Spin conditions in density-matrix bounds: NCN⁺, (9e, 8o)

The model geometry is linear, with these bond lengths in Å: each C–N 1.23. H is the Coulomb Hamiltonian of 9 electrons in the 8 natural orbitals of a ²B₂g CASSCF/cc-pVDZ solution, with 5 inner orbitals (3 ag, 2 b₁u) kept full. This finite model is defined by its integrals in double precision, and its lower bounds say nothing about the continuum.

Orbitals (D2h labels; main atomic weights):
1 (b₁u): nonbonding σ; N 2s 69%, N 2p 27%
2 (ag): nonbonding σ; N 2s 68%, N 2p 32%
3 (b₃u): π(C–N); N 2p 53%, C 2p 46%
4 (b₂u): π(C–N); N 2p 52%, C 2p 47%
5 (b₂g), 6 (b₃g): nonbonding π; N 2p 99%
7 (b₃u): π*(C–N); C 2p 54%, N 2p 45%
8 (b₂u): π*(C–N); C 2p 51%, N 2p 48%

The determinant Φ with occupations |22221000⟩ and unpaired spins up lies at −146.2059 hartree. E is H's lowest doublet eigenvalue, in millihartree (mEh) from there, and −E will be called the correlation energy. How much does each way of imposing the spin tighten the lower bound, and can the bounds order the doublet and the quartet of this H?

Energy bounds are rounded outwards (lower ones down, upper ones up). The gaps and percentages that follow come from the printed numbers.

⟨H⟩ is linear in the one- and two-electron density matrices (the moments), so its minimum under conditions that every state obeys is a lower bound, here certified in interval arithmetic. The minimizing moments are called the optimum. With annihilators a, occupations n = a†a and their total N, ⟨B†B⟩ ≥ 0 for any linear combination B of monomials aa (D), a†a† (Q) or a†a (G). For aaa (T1) or a†aa (T2), the three-electron terms cancel in ⟨B†B + BB†⟩ ≥ 0. T2′ is ⟨B†B + CC†⟩ ≥ 0, where C is of type a†aa and B adds single annihilators to it.

Full CI (298 ²B₂g functions) gives a state Ψ with the leading weights |22221000⟩ 0.843, |22201200⟩ 0.037, |22112100⟩ 0.031, |22121010⟩ 0.023, |22210110⟩ 0.011, |22111011⟩ 0.0091 and occupations 1.981, 1.978, 1.906, 1.840, 1.026, 0.162, 0.074, 0.035. Another doublet lies only about 7.9 mEh higher, so an optimum may resemble a mixture of states more than Ψ. Ψ proves E ≤ −169.06 and is numerically exact, so a lower bound's gap to that is its own slack. The lowest quartet (⁴B₃u, led by |22211100⟩ 0.901, |22111110⟩ 0.050) is at most −74.19 and the lowest sextet (⁶B₃u, led by |22111110⟩ 0.992, |11111211⟩ 0.0041) is at most 269.3.

With only ⟨X(N − 9)⟩ = 0, for X = 1 or a†a, every spin is admitted. ⟨X(S_z − 1/2)⟩ = 0 admits every S ≥ 1/2. ⟨S²⟩ = 3/4 can also be put on spin-averaged moments. One can also fix ⟨S²⟩ together with any S_z of the doublet. In the top component, S_z = 1/2, which is Ψ's and has 5 ↑ and 4 ↓ electrons, ⟨S₋S₊⟩ = 3/4 − 1/2×3/2 = 0, so ⟨XS₊⟩ = 0 as well.

Lower bounds on E, with gaps over the correlation energy (– was not run):
imposed | moments | DQG | DQG+T1 | DQG+T1+T2′ | seconds | ⟨S²⟩ at DQG
no spin | 196 | −230.3 (36%) | −206.6 (22%) | −179.33 (6.1%) | 0.3/0.5/1.8 | 0.70
S², averaged | 196 | −230.2 (36%) | −205.8 (22%) | −177.92 (5.2%) | 0.2/0.3/1.2 | 0.75
S_z = 1/2 alone | 462 | −215.2 (27%) | −194.7 (15%) | – | 0.4/0.8 | 0.88
S², S_z = 1/2, S₊ | 462 | −212.1 (25%) | −193.3 (14%) | −174.80 (3.4%) | 0.5/1.1/6.1 | 0.75

The top component closes 30% of the averaged DQG gap.

With S_z = 1/2 alone, the DQG optimum breaks ⟨XS₊⟩ = 0 for X = a†₆↓a₆↑.
term of XS₊ | Ψ | that optimum
a†₁↑a†₆↓a₆↑a₁↓ | 0.000 | 0.000
a†₂↑a†₆↓a₆↑a₂↓ | 0.000 | 0.006
a†₃↑a†₆↓a₆↑a₃↓ | 0.004 | −0.002
a†₄↑a†₆↓a₆↑a₄↓ | −0.019 | −0.016
a†₅↑a†₆↓a₆↑a₅↓ | 0.000 | 0.047
n₆↓ − n₆↑n₆↓ | 0.023 | 0.075
a†₆↓a†₇↑a₇↓a₆↑ | −0.002 | −0.006
a†₆↓a†₈↑a₈↓a₆↑ | −0.006 | −0.012
sum | 0.000 | 0.092

Even in the top component, the DQG optimum violates T1, for example on orbitals 3 [π(C–N)], 5 [nonbonding π] and 7 [π*(C–N)]. For B = a₇↑a₅↑a₃↑ (braces are anticommutators), {B†, B} = n₃↑n₅↑n₇↑ + (1−n₃↑)(1−n₅↑)(1−n₇↑) = 1 − n₃↑ − n₅↑ − n₇↑ + n₃↑n₅↑ + n₃↑n₇↑ + n₅↑n₇↑ has the mean 0.003 in Ψ, but −0.033 in that optimum. Alone, this inequality gives E ≥ −210.1, closing 4.6% of the gap.

There too, the DQG optimum violates T2, for example on orbitals 4 [π(C–N)], 6 [nonbonding π] and 8 [π*(C–N)]. Take B₁ = a†₄↓a₈↑a₆↑ and B₂ = a†₆↓a₈↑a₄↑.
rounded mean of | Ψ | DQG
{B₁†, B₁} = (1−n₄↓)n₆↑n₈↑ + n₄↓(1−n₆↑)(1−n₈↑) = n₄↓ − n₄↓n₆↑ − n₄↓n₈↑ + n₆↑n₈↑ | 0.876 | 0.502
{B₂†, B₂} = n₄↑(1−n₆↓)n₈↑ + (1−n₄↑)n₆↓(1−n₈↑) | 0.046 | 0.004
{B₁†, B₂} = −[n₈↑ + (1−n₈↑)]a†₆↑a†₆↓a₄↓a₄↑ = −a†₆↑a†₆↓a₄↓a₄↑ | 0.190 | 0.117
In the last column the cross term's size exceeds the Cauchy–Schwarz limit √(0.502×0.004) = 0.045. For B = B₁ − 3B₂, ⟨B†B + BB†⟩ = 0.502 + 9×0.004 − 6×0.117 = −0.164, against 0.150 in Ψ. Alone, this 2×2 block gives E ≥ −211.5, closing 1.4% of the gap.

With averaged moments, the DQG optimum violates T1, for example on orbitals 3 [π(C–N)] and 5 [nonbonding π]. For B = a₅↓a₅↑a₃↑, {B†, B} = n₃↑n₅↑n₅↓ + (1−n₃↑)(1−n₅↑)(1−n₅↓) = 1 − n₃↑ − n₅↑ − n₅↓ + n₃↑n₅↑ + n₃↑n₅↓ + n₅↑n₅↓ has the mean 0.020 in the averaged Ψ, but −0.040 in that optimum.

The quartet is bounded with averaged moments and ⟨S²⟩ = 15/4. With the top component's bounds and the two trial energies, that encloses its height above the doublet.
conditions | quartet ≥ | at least | at most
DQG | −139.1 | −139.1 − (−169.06) = 29.96 | −74.19 − (−212.1) = 137.91
DQG+T1 | −114.7 | −114.7 − (−169.06) = 54.36 | −74.19 − (−193.3) = 119.11
DQG+T1+T2′ | −95.9 | −95.9 − (−169.06) = 73.16 | −74.19 − (−174.80) = 100.61
DQG proves that the doublet is the lower of the two in these orbitals, and the last rung pins the splitting to a width of 27.45, or 29% of the trial energies' difference.